Density-matrix conditions for a ring of 8 sites in the Hubbard model

The eight sites have one orbital each, and the eight bonds are 1–2–…–8 and 1–8. The Hamiltonian is H = −t Σ hᵢⱼ + U Σ nᵢ↑nᵢ↓, where hᵢⱼ = Σσ (c†ᵢσ cⱼσ + h.c.) hops along a bond. Here t = 1 and U = 2, so energies are in units of t.

We bound E₀, the lowest energy of this finite lattice model with four electrons and any spin, by minimizing ⟨H⟩ under conditions that every two-electron density matrix obeys. The dual solutions are verified in interval arithmetic.

Bounds are rounded outwards (lower ones down, upper ones up, after a tiny safety margin that can shift even round values). Gaps, gains and their percentages come from the printed numbers, and those marked ≤ are rounded up.

The one-electron levels are ±2, ±1.414 (twice) and 0 (twice), so four free electrons leave an open shell, with two in the two orbitals at −1.414. The best determinant found, with Sᶻ = 1, gives E₀ ≤ −6.0784 and a Lanczos vector of spin 1 over 784 determinants gives E₀ ≤ −6.2615, a correlation energy of 0.1831.

Averaged over spin rotations and the 16 permutations of the sites that preserve H, the one- and two-electron density matrices have 100 distinct entries, which fix ⟨H⟩ and are tied by ⟨Σnᵢ⟩ = 4 and ⟨c†c(Σnᵢ − 4)⟩ = 0. Condition D asks for ⟨A†A⟩ ≥ 0 for every combination A of products cc, which gives blocks of 36 singlet and 28 triplet pairs. Alone, it lets all 6 electron pairs take the ground state of two electrons with the one-body terms divided by 3. That energy is at least −1.2578 for a singlet and −1.1381 for a triplet, so E₀ ≥ 6×(−1.2578) = −7.5468. This puts 3.55 electrons in one orbital.

Q does the same for c†c†, and G for c†c less a constant, with 64 charge and 64 spin operators. T1 and T2 ask for ⟨A†A + AA†⟩ ≥ 0 with A made of ccc or of c†cc, in which three-electron terms cancel; T2 has 512 spin-½ and 224 spin-3/2 operators. Symmetry splits the blocks further.

conditions | largest block | seconds | E₀ ≥ | gap/correlation energy
DQ | 12 | 0.08 | −6.476 | 117%
DG | 16 | 0.1 | −6.3361 | 41%
DQG | 16 | 0.2 | −6.3194 | 32%
DQG + T1 | 42 | 0.5 | −6.3072 | 25%
DQG + T2 terms within a bond | 16 | 0.2 | −6.3194 | 32%
DQG + T2 terms on any two sites | 44 | 0.3 | −6.3172 | 30%
DQG + T1 + T2 | 128 | 3.1 | −6.2675 | 3.3%

The optima found violate the missing conditions by these lowest eigenvalues, for A with a unit vector of coefficients over distinct products of spin orbitals.

optimum | Q (singlet, triplet) | G (charge, spin) | T1 (spin ½, 3/2) | T2 (spin ½, 3/2)
D | −0.88, −0.88 | −0.59, −3.6 | −0.98, −0.98 | −3.6, −3.6
DQ | imposed | −0.083, −0.034 | −0.059, −0.015 | −0.13, −0.073
DG | −0.083, ≥ 0 | imposed | −0.089, ≥ 0 | −0.13, −0.0094
DQG | imposed | imposed | −0.018, ≥ 0 | −0.037, −0.012
DQG + T1 | imposed | imposed | imposed | −0.015, −0.0095

A most violated T2 operator at the DQG optimum has 0%, 31% and 69% of its weight on one, two and three sites. Of the 0.0519 that T1 and T2 gain together, T1 alone brings 24% and T2 within bonds 0%. Taking one block out of DQG lowers its unrounded bound by 0.260 for D's singlets, 0.071 for G's spin block, 0.022 for G's charge block, 0.017 for Q's singlets and 0.004 for D's triplets, and by under 0.001 for Q's triplets. Some of the uncertified optimal moments compare with the symmetry-averaged trial state's as follows.

moment | DQ | DQG | all five | trial state
⟨n₁↑n₁↓⟩ | 0.011 | 0.020 | 0.025 | 0.026
⟨h₁₂⟩ | 0.831 | 0.831 | 0.834 | 0.834
⟨S₁·S₂⟩ | −0.064 | −0.054 | −0.056 | −0.055
natural occupation 1 | 1.969 | 1.937 | 1.948 | 1.946
natural occupation 2 | 0.971 | 0.991 | 0.992 | 0.994
natural occupation 3 | 0.971 | 0.991 | 0.992 | 0.994
natural occupation 4 | 0.031 | 0.030 | 0.024 | 0.023

As the electron number N varies, the first three rungs give these lower bounds.

N | best determinant | trial spin | E₀ ≤ | DQ | DG | DQG | last gap/correlation energy
2 | −3.74999 | 0 | −3.85494 | −3.85495 | −3.85495 | −3.85495 | ≤0.01%
3 | −4.932 | 1/2 | −5.082 | −5.191 | −5.131 | −5.124 | 28%
4 | −6.0784 | 1 | −6.2615 | −6.476 | −6.3361 | −6.3194 | 32%
5 | −6.773 | 1/2 | −7.083 | −7.549 | −7.265 | −7.189 | 34%
6 | −7.406 | 0 | −7.826 | −8.490 | −7.908 | −7.884 | 14%